Relaxation rate of a birth–death process with cooperative self-activation

A count n = 0, 1, 2, … rises by one at rate b(n) = 12 + n²/(n² + 16) (inflow + cooperative self-activation) and falls by one at rate d(n) = 0.2n(n + 1) + 6n/(n² + 1) (recombination with an excess partner + substrate-inhibited removal). Bound the generator's gap Δ, with no cut-off on n.

Bounds are rounded outwards (lower ones down, upper ones up), and the constant B in Hardy's inequality is rounded up. Percentages come from the printed bounds.

For any observable f, the differences f(n+1) − f(n) decay under a tridiagonal matrix whose row n is −d(n), a(n) = b(n) + d(n+1), −b(n+1). Constants drop out, so its lowest level is Δ. A positive trial vector with successive ratios v(n) gives Chen's Barta-type bound Δ ≥ inf κ(n), κ = a(n) − d(n)/v(n−1) − b(n+1)v(n).
With v = 1, κ = (2n⁹ + 10n⁸ + 88n⁷ + 262n⁶ + 844n⁵ + 882n⁴ + 782n³ − 5582n² − 5376n + 9088)/[5(n² + 16)(n² + 2n + 2)(n² + 1)(n² + 2n + 17)], and runs 284/85, 1/17, 0.44, 1.07, 1.63, 2.14, …. Its least value is at n = 1, so Δ ≥ 1/17.

From π(n+1)/π(n) = b(n)/d(n+1), the equilibrium π runs 0.00097, 0.0034, 0.011, 0.033, 0.076, 0.133, 0.178, 0.188, 0.158, 0.109, 0.062, 0.029, 0.012, 0.0042, …, with median 7. Hardy's inequality gives Δ ≥ 1/(4B), where B is the largest product of a tail's probability and the resistance Σ1/(πb) between it and the median. From the unrounded π, the largest on each side are 0.257 × 1.04 for n ≤ 5 and 0.218 × 0.910 for n ≥ 9. So Δ ≥ 1/(4 × 0.268) ≥ 0.932.

To force κ ≥ x, take p(n) = b(n+1)v(n) from the pivots p(n) = a(n) − x − b(n)d(n)/p(n−1). Long values of b, d and a are shown to five digits, but used unrounded:
n | b | d | a | p at x = 2.59, rounded down | at 2.61, up
0 | 12 | 0 | 15.4 | 12.81 | 12.79
1 | 205/17 | 3.4 | 1331/85 | 9.868 | 9.844
2 | 12.2 | 3.6 | 16.4 | 9.359 | 9.329
3 | 12.36 | 4.2 | 7553/425 | 9.635 | 9.598
4 | 12.5 | 92/17 | 511/26 | 10.04 | 9.996
5 | 517/41 | 93/13 | 21.983 | 10.4 | 10.35
6 | 165/13 | 1734/185 | 8038/325 | 10.7 | 10.63
7 | 829/65 | 12.04 | 1813/65 | 10.95 | 10.84
8 | 12.8 | 984/65 | 6449/205 | 11.17 | 10.98
9 | 1245/97 | 765/41 | 35.429 | 11.39 | 11.01
10 | 373/29 | 2282/101 | 39.803 | 11.69 | 10.8
11 | 1765/137 | 8217/305 | 44.580 | 12.29 | 9.833
12 | 12.9 | 4596/145 | 8459/170 | 13.89 | 5.566
13 | 2389/185 | 3133/85 | 55.340 | – | −32.78
As p(12) ≥ b(13), continue with v = 1. Then κ(13 + j) − 2.59 is at least a ratio of polynomials with no negative coefficient, so Δ ≥ 2.59. The pivot −32.78 shows that a finite block has a level at or below 2.61, so Δ ≤ 2.61.

The same two tests, with x optimized:
pivots kept | tail v | Δ ≥ | Δ ≤ | width over the best upper bound | seconds
3 | 1 | 0.500 | 6.56 | 233% | 0.6
5 | 1 | 1.32 | 4.53 | 124% | 0.6
8 | 1 | 2.26 | 3.25 | 38% | 0.6
10 | 1 | 2.524 | 2.82 | 11% | 0.6
13 | 1 | 2.5957 | 2.614 | 0.70% | 0.6
15 | 1 | 2.59848 | 2.5999 | 0.055% | 0.6
18 | 1 | 2.59865 | 2.59867 | <0.001% | 0.6

So 2.59865 ≤ Δ ≤ 2.59867, a width of under 0.001% of the upper bound. Hardy reaches 36% of that bound, and v = 1 reaches 2.3%. The test function n has ⟨b⟩/Var n ≈ 12.7/4.53, about 1.08 times that bound (uncertified).